Temple and Lehmann bounds for a power plus a logarithm in the s wave

In the continuum in three dimensions, H = −∇² + V(r) (ħ = 1, mass ½), with V(r) = r² + 15 ln r. Bound the lowest level E with ℓ = 0, using N-term polynomials in r times r e^(−3r) or in r² times r e^(−2.5r²) as reduced radial functions. Errors are relative to the kinetic energy.

Bounds are rounded outwards (lower ones down, upper ones up), and Temple's parameter ρ is rounded down. Errors and the gap come from the printed numbers.

Temple's bound, E ≥ ⟨H⟩ − σ²/(ρ − ⟨H⟩) with σ² = ⟨H²⟩ − ⟨H⟩², follows from (H − E)(H − ρ) ≥ 0. It needs a ρ above ⟨H⟩ and no higher than the rest of this sector's spectrum. Interval arithmetic shows V ≥ 11.03 − 0.221616/sinh²(1.2r) − 33.792336 sech²(1.2r). That Pöschl–Teller potential, a constant plus α²s(s − 1)/sinh²(αr) − α²b(b + 1) sech²(αr) with α = 1.2, s = 0.81 and b = 4.37, adds −α²(b − s − 2n)² to that constant for n nodes. It therefore has its second level at 11.03 − (1.2·1.56)² ≈ 7.53, so take ρ = 7.5. For reference, node counting gives −4.3331547 < E < −4.3331546, with a kinetic energy near 7.81. The tables give the N-term Ritz upper bound, that state's variance and Temple bound, and Lehmann's lower bound. Brackets give errors from the middle of the node count's interval.

For u = r e^(−3r), Hu/u = 6/r − 9 + r² + 15 ln r. ⟨1/r⟩ = 3, ⟨r²⟩ = 1/3 ≈ 0.333333 and ⟨ln r⟩ ≈ −0.868975, so ⟨H⟩ ≈ −3.70129. The square is 36/r² − 108/r + 81 + 12r − 18r² + r⁴ + 225 ln²(r) + 180 ln(r)/r − 270 ln r + 30r² ln r, so ⟨H²⟩ ≈ 648.000 − 324.000 + 81.000 + 6.000 − 6.000 + 0.278 + 258.762 − 739.247 + 234.623 − 2.856 ≈ 156.56 and σ² ≈ 142.86. Temple subtracts 142.86/11.201 ≈ 12.75.
With u normalized and ru added, the matrices of 1, H and H² are S ≈ [[1, 0.5], [0.5, 0.333333]], H ≈ [[−3.70129, −2.23954], [−2.23954, −0.150431]] and G ≈ [[156.56, −42.7858], [−42.7858, 32.5899]]. From the unrounded entries, Ritz's equation is λ² − 10.2641λ − 53.5048 ≈ 0. Lehmann's bound, the best Temple bound in the span, is the root below ρ of det(G − ρH − λ(H − ρS)), here λ² − 190.347λ − 895.445 ≈ 0.
N | Ritz | its σ² | its Temple bound | Lehmann
1 | −3.70 (8.1%) | 143 | −16.5 (156%) | −16.5 (156%)
2 | −3.80 (6.8%) | 85.8 | −11.40 (90%) | −4.60 (3.4%)
3 | −4.261 (0.92%) | 8.50 | −4.99 (8.4%) | −4.403 (0.89%)
4 | −4.3313 (0.024%) | 0.0923 | −4.3392 (0.077%) | −4.3378 (0.059%)
6 | −4.33281 (0.0044%) | 0.0416 | −4.3364 (0.042%) | −4.3358 (0.034%)
8 | −4.333135 (0.00025%) | 0.0860 | −4.3405 (0.094%) | −4.3354 (0.029%)
At N = 8 (0.2 s), the Ritz state's innermost 1% of probability carries 98% of σ², and its outermost 1% carries under 1%. The node count's ρ = 8.8 would take Lehmann's bound to −4.3349 (0.022%).

For u = r e^(−2.5r²), Hu/u = 15 − 24r² + 15 ln r. ⟨r²⟩ = 0.3 and ⟨ln r⟩ ≈ −0.786474, so ⟨H⟩ ≈ −3.99711. The square is 225 − 720r² + 576r⁴ + 225 ln²(r) + 450 ln r − 720r² ln r, so ⟨H²⟩ ≈ 225.00 − 216.00 + 86.40 + 191.75 − 353.91 + 97.88 ≈ 31.12 and σ² ≈ 15.14. Temple subtracts 15.14/11.50 ≈ 1.317.
Adding r²u gives S ≈ [[1, 0.3], [0.3, 0.15]], H ≈ [[−3.99711, −1.13913], [−1.13913, 0.360434]] and G ≈ [[31.1195, 9.4802], [9.4802, 12.8695]]. From the unrounded entries, Ritz's equation is λ² − 7.40578λ − 45.6386 ≈ 0. Lehmann's is λ² − 15.3663λ − 109.900 ≈ 0.
N | Ritz | its σ² | its Temple bound | Lehmann
1 | −3.997 (4.3%) | 15.1 | −5.32 (13%) | −5.32 (13%)
2 | −4.00 (4.3%) | 15.1 | −5.32 (13%) | −5.32 (13%)
3 | −4.256 (0.99%) | 7.37 | −4.89 (7.1%) | −4.77 (5.6%)
4 | −4.274 (0.76%) | 6.28 | −4.81 (6.1%) | −4.76 (5.5%)
6 | −4.312 (0.27%) | 3.63 | −4.62 (3.7%) | −4.59 (3.3%)
8 | −4.322 (0.14%) | 2.43 | −4.53 (2.5%) | −4.51 (2.3%)
At N = 8 (1.2 s), the Ritz state's innermost 1% of probability carries 55% of σ², and its outermost 1% carries 4%.

With ρ = 7.5, the tables give at best −4.3354 ≤ E ≤ −4.333135, a gap of 0.029%.